Bound states of a waveguide link with two leads

· · · · A · ↑ ·
· · · · B C D E
· · · F G · · ·
H I J K · · · ·
· L · ↓ · · · ·

The lettered columns are 4, 3, 3, 5, 4, 4, 5 and 5 wide, and the rows, from the top, 3, 3, 4, 5 and 5 high. Each arrow continues its row or column to infinity. With hard walls, bound the eigenvalues λₙ of −∇² below the continuum.

Bounds are rounded outwards (lower ones down, upper ones up). Gaps and binding energies come from the printed numbers.

The leads are 5 wide, so the continuum's edge is π²/25 = 0.3947842. Hersch's method gives each shared border its own number p, and adds p∫ψ² over that border to the energy on one side and −p∫ψ² on the other, which changes nothing in total. Each piece then separates into intervals with these Robin coefficients at their ends (∞ at walls), and λ₁ is at least the lowest piece's level. The table gives each interval's two coefficients and its ground state, with rounded constants and coordinates measured within the piece, and adds up the exact levels, each rounded down.

piece | x ends: ground state | y ends: ground state | level ≥
A | (∞, ∞): sin(πx/4) | (−0.6, ∞): sinh(0.560(3−y)) | 0.616 − 0.314 = 0.302
B | (∞, 0.9): sin(0.632x) | (−0.3, 0.6): sinh(0.249(3−y) + 0.44) | 0.399 − 0.063 = 0.336
C | (−0.9, 0.4): cosh(0.901(4−x) + 0.48) | (∞, ∞): sin(πy/3) | −0.811 + 1.096 = 0.285
D | (−0.4, 0.9): sinh(0.394(5−x) + 0.47) | (∞, 0.35): sin(0.682y) | −0.156 + 0.464 = 0.308
E | (−0.9, ∞): sinh(0.900(5−x)) | (∞, ∞): sin(πy/3) | −0.810 + 1.096 = 0.286
F | (∞, 0.2): sin(0.406x) | (−0.1, ∞): sin(0.316(4−y)) | 0.164 + 0.099 = 0.263
G | (−0.2, ∞): sin(0.190(4−x)) | (∞, 0.3): sin(0.523y) | 0.036 + 0.273 = 0.309
H | (∞, −0.4): sinh(0.356x) | (∞, ∞): sin(πy/5) | −0.127 + 0.394 = 0.267
I | (0.4, −0.2): sinh(0.105x + 0.27) | (0.9, ∞): sin(0.523(5−y)) | −0.012 + 0.273 = 0.261
J | (0.2, −0.3): cosh(0.321x + 0.73) | (∞, ∞): sin(πy/5) | −0.104 + 0.394 = 0.290
K | (0.3, ∞): sin(0.435(5−x)) | (0.35, 0.1): cos(0.260y − 0.93) | 0.189 + 0.067 = 0.256
L | (∞, ∞): sin(πx/3) | (∞, −0.9): sinh(0.900y) | 1.096 − 0.810 = 0.286

The leads at D and K, with p = −0.35, have π²/25 − 0.35² ≥ 0.272. So λ₁ ≥ 0.256.

Cutting off a lead 1.5 widths down with a Robin wall of coefficient κ leaves a tail that costs at least its threshold minus κ². So λₙ is at least the smaller of that and the cut region's n-th level, which finite elements bound by Lehmann–Goerisch. The same functions, with tails that decay at the rate κ, give upper bounds. Binding is the edge minus the upper bound.

n | κ | lower | upper | binding/edge | gap/binding
1 | 0.2869 | 0.312405 | 0.312413 | 20.9% | 0.0097%

Neumann cuts at the arrows' tails leave level 2 at or above 0.4359, so exactly one level lies below the edge. The maps give the trial probabilities in percent (uncertified).

n = 1, with 10% in the leads:
 ·  ·  ·  · <1  ·  ·  ·
 ·  ·  ·  · <1 <1 <1 <1
 ·  ·  · 10  1  ·  ·  ·
 1  5 15 58  ·  ·  ·  ·
 · <1  ·  ·  ·  ·  ·  ·